Five quantum particles joined as a network of 6 bonds: bounds from springs

Five distinguishable particles of mass 1, except that number 5 has mass 10, move in the three-dimensional continuum at zero total momentum. They are bonded along 13, 14, 15, 23, 24, 25, and H = Σpᵢ²/2mᵢ + Σ_bonds v(r), with ħ = 1. Bound the ground-state energy E for v = ln r and v = r^(3/2).

Bounds are rounded outwards (lower ones down, upper ones up), and the constants in their formulas in the safe direction. Percentages come from the printed numbers.

If the kinetic energy is at least Σap², with each p conjugate to its bond, then E is at least the sum of the lowest levels e(a) of ap² + v. The naive split divides each particle's 1/2m equally among its bonds. Any springs kr²/2 on the bonds give a split that wastes nothing: if their ground state has ⟨r²⟩ = (3/2)D on a bond, then a = kD²/2 and p = Σₗ⟨rₗ·r⟩pₗ/⟨r²⟩ (optimized Hall–Post). In the tables D, a and e are rounded down in turn, and sums count each bond of a row. For k = 1 the normal modes' z = ω² solve (z − 2)(z − 3)(5z² − 26z + 14) = 0, and are 0.610, 2, 3, 4.59, so Σω = ΣD ≈ 6.070.
bonds | naive a | D | a
13, 14, 23, 24 | 1/6 + 1/4 = 5/12 | 1.127382 | 0.635495
15, 25 | 1/6 + 1/40 = 23/120 | 0.780099 | 0.304277

For v = ln r, scaling gives e(a) ≥ 1.04433 + (ln a)/2. The best springs obey k ∝ 1/D, solved by iteration (0.04 s) and rounded.
bond | naive e | e at k = 1 | tuned k | D | a | e
13 (×4) | 0.6065 | 0.81765 | 0.59 | 1.4227 | 0.5971 | 0.78649
15 (×2) | 0.2183 | 0.44942 | 1 | 0.8405 | 0.3532 | 0.52396
Summing over bonds gives E ≥ 2.8626 (naive), 4.16944 (k = 1) and 4.19388 (tuned k). Parabolas α + 0.63 kr²/2 that touch v lie above it, so envelope theory gives Σα + (3/2)Σω ≤ −0.5586 + 7.5582 × √0.63, and E ≤ 5.4406. A Gaussian with variances sD has ⟨H⟩ ≤ 1.8896/s + 3 ln s + 2.7204, so E ≤ 4.3337 at s = 0.63. Write it as exp(−ρ²/4s). Any function of this hyperradius ρ sees at most −0.62987∇² + 6 ln ρ − 4.4773 in 12 dimensions, the operator that reproduces those terms, so E ≤ 4.2930. A sum of 50 Gaussians reaches 4.2440 (7.8 s).
Thus 4.19388 ≤ E ≤ 4.2440. Relative to ⟨T⟩ = 3, the three splits fall short by 46%, 2.5% and 1.7%, and the envelope misses by 40%. Tuning the springs closes 33% of the gap left at k = 1.

For v = r^(3/2), scaling gives e(a) ≥ 2.70809 a^(3/7). The best springs obey k ∝ 1/D^(1/4), solved by iteration (0.03 s) and rounded.
bond | naive e | e at k = 1 | tuned k | D | a | e
13 (×4) | 1.860 | 2.22988 | 0.91 | 1.175937 | 0.629186 | 2.22037
15 (×2) | 1.334 | 1.62632 | 1 | 0.791055 | 0.312884 | 1.64588
Summing over bonds gives E ≥ 10.108 (naive), 12.17216 (k = 1) and 12.17324 (tuned k). Parabolas α + 1.51 kr²/2 that touch v lie above it, so envelope theory gives Σα + (3/2)Σω ≤ 1.791 + 8.794 × √1.51, and E ≤ 12.598. A Gaussian with variances sD has ⟨H⟩ ≤ 2.19845/s + 13.3190 s^(3/4), so E ≤ 12.1832 at s = 0.421. Functions of its hyperradius see at most −0.732817∇² + 2.09784 ρ^(3/2) in 12 dimensions, so E ≤ 12.1800. A sum of 50 Gaussians reaches 12.1765 (5.2 s).
Thus 12.17324 ≤ E ≤ 12.1765. Relative to the best upper bound, the three splits fall short by 17%, 0.036% and 0.027%, and the envelope misses by 3.5%. Tuning the springs closes 25% of the gap left at k = 1.